H₄³⁺ as an irregular planar cluster, lowest π state: a lower bound from the local energy of a combination of Slater functions

An electron moves around these fixed nuclei, with positions (x, y, z) in bohr:
  1: charge 1 at (−1.6, −0.9, 0)
  2: charge 1 at (1.2, −1.5, 0)
  3: charge 1 at (2, 1.2, 0)
  4: charge 1 at (−1.5, 1.2, 0)
E is the lowest level that is odd in z. In atomic units, without the constant repulsion between the nuclei, H = −∇²/2 + V, where V is the sum over the nuclei of −(charge)/(distance from the nucleus). The lowest such state is χ = z times a positive function, as it has no nodes beyond those that its symmetry forces. Since ∇²χ = 0, ∇²(χf) = χΔf, where Δf = ∇²f + 2∇χ·∇f/χ.
A variational calculation with many Gaussians gives E ≈ −0.9910 (computed). The task is to prove a lower bound without a basis set.

Terms that are alike share a coefficient, and are written as sums:
  Σ is over all the nuclei
  Σ_A is over nucleus 1
  Σ_B is over nucleus 2
  Σ_C is over nucleus 3
  Σ_D is over nucleus 4
  Σ_K is over the pair (1, 4), 2.1 apart
  Σ_L is over the pair (2, 3), 2.8 apart
  Σ_M is over the pair (1, 2), 2.9 apart
  Σ_N is over the pair (3, 4), 3.5 apart
  Σ_O is over the pair (2, 4), 3.8 apart
  Σ_T is over the triple (1, 2, 4)
  Σ_U is over the triple (2, 3, 4)
Inside a sum, a, b and d are the electron's distances from the first, second and third nucleus. So |∇a| = 1 and Δa = 4/a, and c = ∇a·∇b is the cosine of the angle between the directions to the two nuclei. Also r² = x² + y² + z².

For a positive function P, which may have cusps but no kink across a surface, the local energy of φ = χP is
  W = Hφ/φ = V − ΔP/(2P).
For any state ψ of this symmetry, integration by parts gives ⟨ψ|H − W|ψ⟩ = ∫|∇ψ − ψ∇φ/φ|²/2 ≥ 0, so E ≥ inf W (Barta's inequality). If P is a linear combination of fixed functions, W ≥ a given bound is one linear constraint on the coefficients for each point, so the best bound comes from linear programs, and needs no integrals. Only a few constraints are active. Adding a multiple of f to P changes W at the rate ((V − W)f − Δf/2)/P. The sum of these rates, weighted by the active constraints' Lagrange multipliers, is the rate at which the best bound starts to change, so it gives the coefficient's sign. The exception is an f that outgrows P far away, as a negative coefficient would then make P negative. Limits are for ε → 0⁺. Where W diverges, the constraint is that its leading coefficient is not negative, and the rates are those of that coefficient. The rates use the printed coefficients. Multipliers and optimized values are only computed. The multipliers add up to 1, apart from those where W diverges, and negligible ones are left out. “Proved” means that P > 0 and W ≥ the bound were verified for all configurations by interval arithmetic on boxes, with 1/r as a coordinate far away, and with each pole bounded through its coefficient. Proved bounds are rounded down, and the gaps and their percentages come from the bounds and E as printed.

Far away, W tends to −k²/2 if P falls off as exp(−kr), so the bound can only approach E if k ≤ √(−2E) ≈ 1.41. Start with equal orbitals on all the nuclei, P = Σ(exp(−1.3a)). At a nucleus, W has a pole with coefficient 2.6/P minus the charge. For one nucleus of each kind:
  nucleus 1: P ≈ 1.094, coefficient 1.377
  nucleus 2: P ≈ 1.057, coefficient 1.460
  nucleus 3: P ≈ 1.041, coefficient 1.498
  nucleus 4: P ≈ 1.083, coefficient 1.401
No pole is negative, and E ≥ −1.54 is proved, which leaves a gap of 0.55 to the computed E. W is lowest at (0.1, 0.1, 0), 1.9 from nuclei 2 and 4, which is constraint (1).

Each new term comes from a scan of simple ones, with exponents and constants sized from the variational calculation. Every candidate in turn is added, with all the coefficients roughly optimized, and is set aside if that fails or makes them very large. One of the rest is picked by how close its bound comes to the computed E, with a penalty for a long formula. The other candidates shown are sampled afterwards, favouring those that gain, but leaving out any that beat it or nearly tie. Pairs of the candidates shown are tried too, though some may be skipped. A pair is kept only if it looks clearly better than those tried that include the term picked and have no tiny coefficient. The search also tries dropping a term that it added earlier. These tries are reported only when they are adopted.

Round 1. About 190 candidates are tried for a term βf, including these:
  f = x exp(−1.3√(5 + r²))/(5 + r²), Δf = (−9.1x/((5 + r²)√(5 + r²)) − 14x/(5 + r²)² + 1.69r²x/(5 + r²)² + 6.5r²x/((5 + r²)²√(5 + r²)) + 8r²x/(5 + r²)³) exp(−1.3√(5 + r²)).
  f = Σ_D(exp(−2a)), Δf = Σ_D((4 − 8/a) exp(−2a)).
  f = Σ_L(exp(−0.65a − 0.65b)), Δf = Σ_L((−2.6/a − 2.6/b + 0.845(1 + c)) exp(−0.65a − 0.65b)).
  f = Σ_O(exp(−0.65a − 0.65b)), Δf = Σ_O((−2.6/a − 2.6/b + 0.845(1 + c)) exp(−0.65a − 0.65b)).
  f = Σ_O(exp(−1.3a − 0.65b)), Δf = Σ_O((−5.2/a − 2.6/b + 0.4225(5 + 4c)) exp(−1.3a − 0.65b)).
With all the coefficients optimized again:
  f | rate at (1) | best β | bound
  x exp(−1.3√(5 + r²))/(5 + r²) | 0.011 | 0.94 | −1.53
  Σ_D(exp(−2a)) | −0.028 | −0.51 | −1.52
  Σ_L(exp(−0.65a − 0.65b)) | 0.080 | 2.3 | −1.48
  Σ_O(exp(−0.65a − 0.65b)) | 0.23 | 8.2 | −1.15
  Σ_O(exp(−1.3a − 0.65b)) | 0.099 | 12 | −1.29
Keep Σ_O(exp(−0.65a − 0.65b)), so that P = Σ(exp(−1.3a)) + β Σ_O(exp(−0.65a − 0.65b)).
With β = 8, E ≥ −1.153 is proved, which leaves a gap of 0.16.
At the optimum, the active constraint is:
  (1) (0.83, 0.74, 0), 1.3 from nucleus 3: multiplier 1

Round 2. About 190 candidates are tried for a term γf, including these:
  f = Σ_N((b² − a²) exp(−2b)), Δf = Σ_N((8a²/b − 16b − 4a² + 8ac + 4b²) exp(−2b)).
  f = Σ_N((b² − a²) exp(−4b)), Δf = Σ_N((16a²/b − 32b − 16a² + 16ac + 16b²) exp(−4b)).
  f = Σ_C(a² exp(−2a)), Δf = Σ_C((10 − 16a + 4a²) exp(−2a)).
  f = Σ_U(exp(−0.44a − 0.44b − 0.44d)).
  f = Σ_C(exp(−1.3a)/(5 + a)), Δf = Σ_C((−5.2/(a(5 + a)) + 1.69/(5 + a) − 4/(a(5 + a)²) + 2.6/(5 + a)² + 2/(5 + a)³) exp(−1.3a)).
With all the coefficients optimized again:
  f | rate at (1) | best γ | bound
  Σ_N((b² − a²) exp(−2b)) | 0.11 | 0.046 | −1.148
  Σ_N((b² − a²) exp(−4b)) | 0.00055 | no gain (meaning under about 1% of what is left to gain)
  Σ_C(a² exp(−2a)) | 0.064 | 0.96 | −1.102
  Σ_U(exp(−0.44a − 0.44b − 0.44d)) | 0.063 | 1.1 | −1.097
  Σ_C(exp(−1.3a)/(5 + a)) | 0.018 | 5.0 | −1.116
Keep Σ_U(exp(−0.44a − 0.44b − 0.44d)), so that P = Σ(exp(−1.3a)) + β Σ_O(exp(−0.65a − 0.65b)) + γ Σ_U(exp(−0.44a − 0.44b − 0.44d)).
With γ = 1.1 and β = 7, E ≥ −1.098 is proved, which leaves a gap of 0.11.
At the optimum, the active constraints are:
  (1) (−0.7, −0.5, 0), 0.98 from nucleus 1: multiplier 0.7
  (2) (0.7, 1, 1.3), 1.8 from nucleus 3: multiplier 0.3

Round 3. About 190 candidates are tried for a term δf, including these:
  f = Σ_T(exp(−0.44a − 0.44b − 0.44d)).
  f = Σ_O((a + b)² exp(−0.65a − 0.65b)), Δf = Σ_O((8(a + b)/a − 2.6(a + b)²/a + 8(a + b)/b − 2.6(a + b)²/b + 4(1 + c) − 5.2(1 + c)(a + b) + 0.845(1 + c)(a + b)²) exp(−0.65a − 0.65b)). It outgrows P far away, so δ ≥ 0.
  f = Σ_A(a exp(−2a)), Δf = Σ_A((4/a − 12 + 4a) exp(−2a)).
  f = Σ_N(exp(−1.3a)/(2 + b)), Δf = Σ_N((−5.2/(a(2 + b)) + 1.69/(2 + b) − 4/(b(2 + b)²) + 2.6c/(2 + b)² + 2/(2 + b)³) exp(−1.3a)).
With all the coefficients optimized again:
  f | rates at (1), (2) | weighted sum | best δ | bound
  Σ_T(exp(−0.44a − 0.44b − 0.44d)) | 0.058, −0.0063 | 0.039 | 9.6 | −1.053
  Σ_O((a + b)² exp(−0.65a − 0.65b)) | −1.1, −0.18 | −0.82 | no gain
  Σ_A(a exp(−2a)) | 0.11, −0.0098 | 0.074 | 0.55 | −1.073
  Σ_N(exp(−1.3a)/(2 + b)) | −0.00445, 0.0124 | 0.00061 | no gain
Keep Σ_T(exp(−0.44a − 0.44b − 0.44d)), so that P = Σ(exp(−1.3a)) + β Σ_O(exp(−0.65a − 0.65b)) + γ Σ_U(exp(−0.44a − 0.44b − 0.44d)) + δ Σ_T(exp(−0.44a − 0.44b − 0.44d)).
With δ = 10, γ = 10 and β = 3, E ≥ −1.054 is proved, which leaves a gap of 0.063.
At the optimum, the active constraints are:
  (1) (−2.7, 0.5, 2.1), 2.5 from nucleus 4: multiplier 0.55
  (2) (−0.3, 2.6, 2.3), 2.9 from nucleus 4: multiplier 0.45

Round 4. So far k = 1.3. Try other values in P = Σ(exp(−ka)) + β Σ_O(exp(−0.5ka − 0.5kb)) + γ Σ_U(exp(−ka/3 − kb/3 − kd/3)) + δ Σ_T(exp(−ka/3 − kb/3 − kd/3)), with k/3 rounded up to two digits, optimizing the coefficients for each:
  k = 1: −1.163
  k = 1.1: −1.066
  k = 1.2: −1.028
  k = 1.3: −1.053
  k = 1.4: −1.116
Keep k = 1.2, so that P = Σ(exp(−1.2a)) + β Σ_O(exp(−0.6a − 0.6b)) + γ Σ_U(exp(−0.4a − 0.4b − 0.4d)) + δ Σ_T(exp(−0.4a − 0.4b − 0.4d)).
With δ = 13, γ = 11 and β = −1.7, E ≥ −1.029 is proved, which leaves a gap of 0.038.
At the optimum, the active constraints are:
  (1) (−0.5, 1.3, 1.6), 1.9 from nucleus 4: multiplier 0.5
  (2) (−2.7, 0.3, 0), 1.5 from nucleus 4: multiplier 0.4
  (3) (1.7, −0.4, 1.4), 1.8 from nucleus 2: multiplier 0.1

Round 5. About 190 candidates are tried for a term ηf, including these:
  f = Σ_K((a + b) exp(−0.6a − 0.6b)), Δf = Σ_K((4/a − 2.4(a + b)/a + 4/b − 2.4(a + b)/b − 2.4(1 + c) + 0.72(1 + c)(a + b)) exp(−0.6a − 0.6b)). It outgrows P far away, so η ≥ 0.
  f = Σ_M(b exp(−1.2a)), Δf = Σ_M((4/b − 4.8b/a + 1.44b − 2.4c) exp(−1.2a)). It outgrows P far away, so η ≥ 0.
  f = Σ_K(a² exp(−1.2b)), Δf = Σ_K((10 − 4.8a²/b + 1.44a² − 4.8ac) exp(−1.2b)). It outgrows P far away, so η ≥ 0.
  f = Σ_K(ab exp(−a − b)), Δf = Σ_K((4a/b + 4b/a − 6a − 6b + 2c + 2ab − 2ac − 2bc + 2abc) exp(−a − b)).
  f = Σ_L(exp(−1.2a − 0.6b)), Δf = Σ_L((−4.8/a − 2.4/b + 1.8 + 1.44c) exp(−1.2a − 0.6b)).
  f = Σ_K(exp(−0.6a − 0.6b)), Δf = Σ_K((−2.4/a − 2.4/b + 0.72(1 + c)) exp(−0.6a − 0.6b)).
With all the coefficients optimized again:
  f | rates at (1), (2), (3) | weighted sum | best η | bound
  Σ_K((a + b) exp(−0.6a − 0.6b)) | 0.012, 0.022, −0.035 | 0.011 | no gain
  Σ_M(b exp(−1.2a)) | −0.035, 0.12, −0.019 | 0.029 | 0.039 | −1.027
  Σ_K(a² exp(−1.2b)) | 0.086, −0.63, −0.060 | −0.22 | no gain
  Σ_K(ab exp(−a − b)) | 0.0071, 0.048, −0.0055 | 0.022 | 0.63 | −1.021
  Σ_L(exp(−1.2a − 0.6b)) | −0.0018, −0.00041, 0.014 | 0.00034 | no gain
  Σ_K(exp(−0.6a − 0.6b)) | −0.0013, 0.063, −0.0065 | 0.024 | 1.0 | −1.017
Keep Σ_K(exp(−0.6a − 0.6b)), so that P = Σ(exp(−1.2a)) + β Σ_O(exp(−0.6a − 0.6b)) + γ Σ_U(exp(−0.4a − 0.4b − 0.4d)) + δ Σ_T(exp(−0.4a − 0.4b − 0.4d)) + η Σ_K(exp(−0.6a − 0.6b)).
With η = 1, δ = 14, γ = 15 and β = −0.2, E ≥ −1.018 is proved, which leaves a gap of 0.027.
At the optimum, the active constraints are:
  (1) (−1.2, 0.9, 1.8), 1.8 from nucleus 4: multiplier 0.46
  (2) (2.8, −0.7, 0), 1.8 from nucleus 2: multiplier 0.31
  (3) (−0.3, −2.5, 0), 1.8 from nucleus 2: multiplier 0.23

Round 6. The term Σ_O(exp(−0.6a − 0.6b)) now adds little, as the others alone can reach −1.0174.
Drop it, so that P = Σ(exp(−1.2a)) + γ Σ_U(exp(−0.4a − 0.4b − 0.4d)) + δ Σ_T(exp(−0.4a − 0.4b − 0.4d)) + η Σ_K(exp(−0.6a − 0.6b)).
With η = 1, δ = 14 and γ = 15.3, E ≥ −1.018 is proved, which leaves a gap of 0.027.
At the optimum, the active constraints are:
  (1) (−1.1, 1, 1.8), 1.9 from nucleus 4: multiplier 0.48
  (2) (2.8, −0.7, 0), 1.8 from nucleus 2: multiplier 0.29
  (3) (−0.3, −2.5, 0.5), 1.9 from nucleus 2: multiplier 0.23

Round 7. About 190 candidates are tried for a term βf, including these:
  f = Σ_N(exp(−1.2a)/(2 + b)), Δf = Σ_N((−4.8/(a(2 + b)) + 1.44/(2 + b) − 4/(b(2 + b)²) + 2.4c/(2 + b)² + 2/(2 + b)³) exp(−1.2a)).
  f = Σ_O(ab exp(−2a − 2b)), Δf = Σ_O((4a/b + 4b/a − 12a − 12b + 2c + 8ab − 4ac − 4bc + 8abc) exp(−2a − 2b)).
  f = Σ_K(exp(−0.96a − 0.24b)), Δf = Σ_K((−3.84/a − 0.96/b + 0.0576(17 + 8c)) exp(−0.96a − 0.24b)).
  f = Σ_U(abd exp(−0.4a − 0.4b − 0.4d)). It outgrows P far away, so β ≥ 0.
  f = Σ_O(b² exp(−1.2a)), Δf = Σ_O((10 − 4.8b²/a + 1.44b² − 4.8bc) exp(−1.2a)). It outgrows P far away, so β ≥ 0.
  f = Σ_O(exp(−0.6a − 0.6b)), Δf = Σ_O((−2.4/a − 2.4/b + 0.72(1 + c)) exp(−0.6a − 0.6b)).
  f = Σ_K((a + b) exp(−0.6a − 0.6b)). It outgrows P far away, so β ≥ 0.
With all the coefficients optimized again:
  f | rates at (1), (2), (3) | weighted sum | best β | bound
  Σ_N(exp(−1.2a)/(2 + b)) | −0.0012, −0.0016, −0.00058 | −0.0012 | −1.7 | −1.0155
  Σ_O(ab exp(−2a − 2b)) | −0.000073, −0.000048, −0.000075 | −0.000066 | −42 | −1.0148
  Σ_K(exp(−0.96a − 0.24b)) | −0.0040, −0.0033, −0.0070 | −0.0045 | −0.22 | −1.0166
  Σ_U(abd exp(−0.4a − 0.4b − 0.4d)) | −0.14, −0.22, −0.15 | −0.17 | no gain
  Σ_O(b² exp(−1.2a)) | −0.051, 0.74, −0.083 | 0.17 | 0.0037 | −1.0171
  Σ_O(exp(−0.6a − 0.6b)) | 0.00213, −0.00296, 0.000281 | 0.00023 | no gain
  Σ_K((a + b) exp(−0.6a − 0.6b)) | 0.028, −0.020, −0.023 | 0.0024 | no gain
Keep Σ_O(ab exp(−2a − 2b)), so that P = Σ(exp(−1.2a)) + γ Σ_U(exp(−0.4a − 0.4b − 0.4d)) + δ Σ_T(exp(−0.4a − 0.4b − 0.4d)) + η Σ_K(exp(−0.6a − 0.6b)) + β Σ_O(ab exp(−2a − 2b)).
With β = −40, η = 1, δ = 14 and γ = 15.5, E ≥ −1.015 is proved, which leaves a gap of 0.024.
At the optimum, the active constraints are:
  (1) (2.8, −0.7, 0), 1.8 from nucleus 2: multiplier 0.39
  (2) (−1.3, 0.9, 1.8), 1.8 from nucleus 4: multiplier 0.36
  (3) (−0.3, −2.6, 0), 1.9 from nucleus 2: multiplier 0.2
  (4) (−0.3, −0.3, 0), 1.4 from nucleus 1: multiplier 0.05

Round 8. About 190 candidates are tried for a term ζf, including these:
  f = z² exp(−1.2√(20 + r²))/(20 + r²), Δf = (6/(20 + r²) − 10.8z²/((20 + r²)√(20 + r²)) − 18z²/(20 + r²)² + 1.44r²z²/(20 + r²)² + 6r²z²/((20 + r²)²√(20 + r²)) + 8r²z²/(20 + r²)³) exp(−1.2√(20 + r²)).
  f = Σ_O((b² − a²) exp(−2b)), Δf = Σ_O((8a²/b − 16b − 4a² + 8ac + 4b²) exp(−2b)).
  f = Σ_K(exp(−0.96a − 0.24b)).
  f = Σ_L(exp(−0.96a − 0.24b)), Δf = Σ_L((−3.84/a − 0.96/b + 0.0576(17 + 8c)) exp(−0.96a − 0.24b)).
  f = Σ_B(a exp(−1.2a)), Δf = Σ_B((4/a − 7.2 + 1.44a) exp(−1.2a)). It outgrows P far away, so ζ ≥ 0.
With all the coefficients optimized again:
  f | rates at (1), (2), (3), (4) | weighted sum | best ζ | bound
  z² exp(−1.2√(20 + r²))/(20 + r²) | −0.00020, −0.000073, −0.00021, −0.00021 | −0.00016 | −39 | −1.0111
  Σ_O((b² − a²) exp(−2b)) | −0.0015, 0.14, −0.0015, 0.099 | 0.054 | 0.017 | −1.0139
  Σ_K(exp(−0.96a − 0.24b)) | −0.0033, −0.0028, −0.0073, −0.0022 | −0.0039 | −0.077 | −1.0145
  Σ_L(exp(−0.96a − 0.24b)) | 0.044, −0.0042, −0.0016, −0.012 | 0.015 | 0.080 | −1.0140
  Σ_B(a exp(−1.2a)) | 0.046, −0.012, 0.033, −0.028 | 0.019 | 0.055 | −1.0142
Keep z² exp(−1.2√(20 + r²))/(20 + r²), so that P = Σ(exp(−1.2a)) + γ Σ_U(exp(−0.4a − 0.4b − 0.4d)) + δ Σ_T(exp(−0.4a − 0.4b − 0.4d)) + η Σ_K(exp(−0.6a − 0.6b)) + β Σ_O(ab exp(−2a − 2b)) + ζz² exp(−1.2√(20 + r²))/(20 + r²).
With ζ = −40, β = −60, η = 1.3, δ = 17 and γ = 19, E ≥ −1.012 is proved, which leaves a gap of 0.021.

So far, P = Σ(exp(−1.2a)) + 19 Σ_U(exp(−0.4a − 0.4b − 0.4d)) + 17 Σ_T(exp(−0.4a − 0.4b − 0.4d)) + 1.3 Σ_K(exp(−0.6a − 0.6b)) − 60 Σ_O(ab exp(−2a − 2b)) − 40z² exp(−1.2√(20 + r²))/(20 + r²)
gives E ≥ −1.012. The gap is 2.1% of the binding energy, −E.

The search went further. Those steps are left out, as each gained little or was not proved, but they did lead to a better bound. The best one proved is E ≥ −1.0091, which leaves a gap of 0.018, and comes from
  P = Σ(exp(−1.2a)) + 20.48 Σ_U(exp(−0.4a − 0.4b − 0.4d)) + 19 Σ_T(exp(−0.4a − 0.4b − 0.4d)) + 1.5 Σ_K(exp(−0.6a − 0.6b)) − 60 Σ_O(ab exp(−2a − 2b)) − 44z² exp(−1.2√(20 + r²))/(20 + r²) + 0.1 Σ_O((a − b)² exp(−0.6a − 0.6b)).